Gap of a frustration-free condensate with 6 modes

N bosons with annihilators a, b, c, d, e, f have the Hamiltonian H/N, where H = B₁†B₁ + B₂†B₂ + 2B₃†B₃ + B₄†B₄ + 2B₅†B₅ + B₆†B₆ and
B₁ = ac − b²
B₂ = ae − bd
B₃ = af − d²
B₄ = be − cd
B₅ = bf − de
B₆ = cf − e²
Bound the least nonzero level Δ as N → ∞.

All bounds are rounded outwards (lower ones down, upper ones up). The percentage width comes from the printed bounds.

H is a sum of positive terms hᵢⱼ, one for each pair of particles. On monomials in the creation operators it acts by differentiation, and is an integer matrix. It conserves n(b) + 2n(c) + n(e) and n(b) + 2n(c) − n(d) − 2n(f). Two particles: H = [[1,−2], [−1,2]] on ac,b²; H = [[1,−1], [−1,1]] on ae,bd; H = [[2,−4], [−2,4]] on af,d²; H = [[1,−1], [−1,1]] on be,cd; H = [[2,−2], [−2,2]] on bf,de; H = [[1,−2], [−1,2]] on cf,e²; and H = 0 on any other pair. So a pair term has norm 6.

Upper bounds. A condensate φ on which every B vanishes has zero energy. Move one boson to an eigenvector of the weighted sum of ∇B∇Bᵀ/|φ|². That state is an eigenstate of H/N up to an error of order 1/√N, so each nonzero eigenvalue x is at least Δ. A search for condensates with low x gave these examples. By amplitudes a:b:c:d:e:f,
1:0:0:0:0:0 has [[0,0,0,0,0,0], [0,0,0,0,0,0], [0,0,1,0,0,0], [0,0,0,0,0,0], [0,0,0,0,1,0], [0,0,0,0,0,2]], x³(x − 1)²(x − 2) = 0, so Δ ≤ 1.
0:0:1:0:0:0 has [[1,0,0,0,0,0], [0,0,0,0,0,0], [0,0,0,0,0,0], [0,0,0,1,0,0], [0,0,0,0,0,0], [0,0,0,0,0,1]], x³(x − 1)³ = 0, so Δ ≤ 1.
0:0:0:0:0:1 has [[2,0,0,0,0,0], [0,2,0,0,0,0], [0,0,1,0,0,0], [0,0,0,0,0,0], [0,0,0,0,0,0], [0,0,0,0,0,0]], x³(x − 1)(x − 2)² = 0, so Δ ≤ 1.
1:6:36:0:0:0 has [[1296,−432,36,0,0,0], [−432,144,−12,0,0,0], [36,−12,1,0,0,0], [0,0,0,1332,−222,0], [0,0,0,−222,37,0], [0,0,0,0,0,1370]]/1333, x³(1333x − 1369)(1333x − 1370)(1333x − 1441) = 0, so Δ ≤ 1.028.
1:0:0:1:0:1 has [[2,0,0,−4,0,2], [0,3,0,0,−3,0], [0,0,3,0,0,0], [−4,0,0,8,0,−4], [0,−3,0,0,3,0], [2,0,0,−4,0,2]]/3, x³(x − 1)(x − 2)(x − 4) = 0, so Δ ≤ 1.
0:0:36:0:6:1 has [[1334,0,0,0,0,0], [0,38,0,−228,0,0], [0,0,1,0,−12,36], [0,−228,0,1368,0,0], [0,0,−12,0,144,−432], [0,0,36,0,−432,1296]]/1333, x³(1333x − 1334)(1333x − 1406)(1333x − 1441) = 0, so Δ ≤ 1.001.

Lower bounds. H² sums products of pair terms that coincide (≥ 0), share one particle (T) or are disjoint (R ≥ 0). If T + tR ≥ κH for n particles and some fixed t, averaging over the n-subsets of N particles gives T + tR(n − 3)/(N − 3) ≥ κH(N − 2)/(n − 2). For large N the left side is at most H², so Δ ≥ κ/(n − 2). For n = 3, κ is the least generalized eigenvalue away from the zero mode. On the classes of connected states on which H acts, leaving out repeated spectra:
a²c,ab²: H = [[2,−2], [−2,2]], T = [[2,−2], [−2,2]], κ = 1
a²f,ad²: H = [[4,−4], [−4,4]], T = [[8,−8], [−8,8]], κ = 2
abc,b³: H = [[1,−6], [−1,6]], T = [[4,−24], [−4,24]], κ = 4
abe,acd,b²d: H = [[2,−1,−2], [−1,2,−2], [−1,−1,4]], T = [[3,0,−6], [0,2,−4], [−3,−2,10]], 3κ² − 10κ + 6 = 0, κ = (5 − √7)/3
abf,ade,bd²: H = [[4,−2,−4], [−2,3,−2], [−2,−1,6]], T = [[8,−2,−12], [−2,5,−6], [−6,−3,18]], (2κ − 3)(κ − 3) = 0, κ = 3/2
acf,ae²,b²f,bde,cd²: H = [[4,−2,−2,0,−4], [−1,4,0,−1,0], [−1,0,6,−2,0], [0,−2,−4,4,−2], [−2,0,0,−1,6]], T = [[10,−10,−14,10,−16], [−5,10,6,−6,6], [−7,6,24,−12,8], [10,−12,−24,16,−16], [−8,6,8,−8,18]], 33κ⁴ − 332κ³ + 977κ² − 1032κ + 304 = 0, κ = 0.4761
adf,d³: H = [[2,−12], [−2,12]], T = [[16,−96], [−16,96]], κ = 8
aef,bdf,d²e: H = [[3,−1,−4], [−1,3,−4], [−2,−2,8]], T = [[4,4,−16], [4,8,−24], [−8,−12,40]], 2κ² − 11κ + 4 = 0, κ = (11 − √89)/4
bcf,be²,cde: H = [[3,−2,−2], [−1,4,−1], [−2,−2,3]], T = [[4,−4,−2], [−2,10,−3], [−2,−6,5]], 5κ² − 19κ + 16 = 0, κ = (19 − √41)/10
bef,cdf,de²: H = [[3,−1,−4], [−1,2,−2], [−2,−1,6]], T = [[8,1,−18], [1,2,−6], [−9,−3,24]], 5κ² − 24κ + 15 = 0, κ = (12 − √69)/5
So Δ ≥ 0.391.
For n = 4, t = 1, κ is the least generalized eigenvalue away from the zero mode. On the worst classes of connected states on which H acts, leaving out repeated spectra:
a²cf,a²e²,ab²f,abde,acd²,b²d²: H = [[7,−2,−2,0,−4,0], [−1,6,0,−1,0,0], [−2,0,8,−2,0,−4], [0,−4,−4,5,−2,−4], [−4,0,0,−1,7,−2], [0,0,−2,−1,−1,10]], T + R = [[38,−20,−24,10,−32,16], [−10,28,6,−9,6,4], [−24,12,50,−14,16,−40], [20,−36,−28,29,−16,−32], [−32,12,16,−8,38,−24], [8,4,−20,−8,−12,76]], 331κ⁵ − 8354κ⁴ + 78113κ³ − 334824κ² + 655938κ − 464476 = 0, κ = 1.664
ac²f,ace²,b²cf,b²e²,bcde,c²d²: H = [[6,−2,−2,0,0,−4], [−2,5,0,−2,−1,0], [−2,0,7,−2,−2,0], [0,−1,−1,8,−1,0], [0,−2,−4,−4,5,−4], [−2,0,0,0,−1,8]], T + R = [[28,−16,−20,8,10,−32], [−16,20,10,−16,−6,12], [−20,10,38,−16,−14,16], [4,−8,−8,52,−8,4], [20,−12,−28,−32,29,−44], [−16,6,8,4,−11,44]], 112κ⁵ − 2588κ⁴ + 22185κ³ − 87345κ² + 157916κ − 104732 = 0, κ = 1.665
acf²,ae²f,b²f²,bdef,cd²f,d²e²: H = [[7,−2,−2,0,−4,0], [−2,6,0,−1,0,−4], [−1,0,10,−2,0,0], [0,−2,−8,6,−2,−8], [−4,0,0,−1,7,−2], [0,−2,0,−2,−1,14]], T + R = [[38,−20,−28,10,−32,16], [−20,28,12,−2,14,−48], [−14,6,80,−24,8,16], [20,−4,−96,52,−14,−116], [−32,14,16,−7,38,−28], [8,−24,16,−29,−14,160]], 195κ⁵ − 5973κ⁴ + 65156κ³ − 308138κ² + 623946κ − 434460 = 0, κ = 1.511
So Δ ≥ 0.755.

Lower bounds on Δ as n grows. Knabe's version uses only the n-particle gap ε and the pair term's norm, and the other columns are κ/(n − 2):
n | largest matrix | gap ε of H ≥ | Knabe (ε − 6)/(n − 2) | t = 0 | t = 1 | t = 100 | seconds
3 | 5 | 3 | none | 0.391 | 0.391 | 0.391 | 0.1
4 | 6 | 4 | none | 0.667 | 0.755 | 0.840 | 0.2
5 | 9 | 5 | none | 0.759 | 0.854 | 0.873 | 0.4
7 | 18 | 7 | 1/5 | 0.855 | 0.910 | 0.910 | 0.8
10 | 40 | 10 | 1/2 | 0.915 | 15/16 | 15/16 | 2

So 15/16 ≤ Δ ≤ 1, a width of 6.3% of the upper bound. A worst state (uncertified) at n = 10, t = 100 has mean composition 80:4:6:7:3:≈0%, against 100:0:0:0:0:0% for the nearest tied best condensate above.